Gap of a frustration-free condensate with 3 modes

N bosons with annihilators a, b, c have the Hamiltonian H/N, where H = B₁†B₁ + B₂†B₂ + B₃†B₃ + B₄†B₄ + 2B₅†B₅ + 3B₆†B₆ and
B₁ = 2a² − ab
B₂ = 2a² − bc
B₃ = a² − c²
B₄ = 2ab − b²
B₅ = ab − bc
B₆ = b² − 2bc
Bound the least nonzero level Δ as N → ∞.

All bounds are rounded outwards (lower ones down, upper ones up). The percentage width comes from the printed bounds.

H is a sum of positive terms hᵢⱼ, one for each pair of particles. On monomials in the creation operators it acts by differentiation, and is an integer matrix. Two particles: H = [[18,−2,0,−2,−2], [−4,7,−4,−2,0], [0,−2,8,−6,0], [−4,−2,−12,15,0], [−2,0,0,0,2]] on a²,ab,b²,bc,c²; and H = 0 on any other pair. So a pair term has norm at most 22.247.

Upper bounds. A condensate φ on which every B vanishes has zero energy. Move one boson to an eigenvector of the weighted sum of ∇B∇Bᵀ/|φ|². That state is an eigenstate of H/N up to an error of order 1/√N, so each nonzero eigenvalue x is at least Δ. For example, by amplitudes a:b:c,
1:2:1 has [[24,−7,−10], [−7,9,−11], [−10,−11,32]]/3, x(3x² − 65x + 334) = 0, so Δ ≤ (65 − √217)/6 ≤ 8.3782.

Lower bounds. H² sums products of pair terms that coincide (≥ 0), share one particle (T) or are disjoint (R ≥ 0). If T + tR ≥ κH for n particles and some fixed t, averaging over the n-subsets of N particles gives T + tR(n − 3)/(N − 3) ≥ κH(N − 2)/(n − 2). For large N the left side is at most H², so Δ ≥ κ/(n − 2). For n = 3, κ is the least generalized eigenvalue away from the zero mode. On the class of connected states on which H acts:
a³,a²b,a²c,ab²,abc,ac²,b³,b²c,bc²,c³: H = [[54,−4,0,0,−2,−2,0,0,0,0], [−12,32,0,−8,−2,0,0,−4,−2,0], [0,0,18,0,−2,0,0,0,−4,−6], [0,−8,0,22,−6,0,−12,−4,0,0], [−12,−4,−4,−12,22,0,0,−4,−4,0], [−6,0,0,0,0,2,0,0,0,0], [0,0,0,−4,0,0,24,−12,0,0], [0,−4,0,−4,−2,0,−36,38,−12,0], [0,−2,−4,0,−2,0,0,−12,32,0], [0,0,−2,0,0,0,0,0,0,6]], T = [[1968,−244,8,24,−82,−72,0,24,16,0], [−732,682,16,−264,−12,16,144,−92,−32,0], [24,16,16,24,−26,0,0,24,−68,−24], [72,−264,24,402,−106,0,−300,−16,80,0], [−492,−24,−52,−212,234,16,288,−92,−120,0], [−216,16,0,0,8,8,0,0,0,0], [0,48,0,−100,48,0,624,−460,144,0], [72,−92,24,−16,−46,0,−1380,1298,−564,0], [48,−32,−68,80,−60,0,432,−564,570,0], [0,0,−8,0,0,0,0,0,0,24]], κ = −1.343
That proves nothing.

Lower bounds on Δ as n grows. Knabe's version uses only the n-particle gap ε and the pair term's norm, and the other columns are κ/(n − 2):
n | largest matrix | gap ε of H ≥ | Knabe (ε − 22.247)/(n − 2) | t = 0 | t = 1 | t = 100 | seconds
3 | 10 | 1.785 | none | fails (≈ −1.3) | fails (≈ −1.3) | fails (≈ −1.3) | 0.02
4 | 15 | 5.234 | none | fails (≈ −0.53) | 0.873 | 1.78 | 0.02
5 | 21 | 10.3 | none | 0.0129 | 2.33 | 8.312 | 0.03
7 | 36 | 24.99 | 0.5486 | 0.963 | 4.31 | 8.352 | 0.03
10 | 66 | 56.76 | 4.31 | 1.81 | 6.58 | 8.364 | 0.04
15 | 136 | 113.8 | 7.04 | 2.23 | 7.73 | 8.3702 | 0.08
25 | 351 | 197.9 | 7.63 | 2.40 | 8.03 | 8.3738 | 0.7

So 8.3738 ≤ Δ ≤ 8.3782, a width of 0.053% of the upper bound. A worst state (uncertified) at n = 25, t = 100 has mean composition 19:65:16%, against 17:67:17% (100% in all before rounding) for the best condensate above.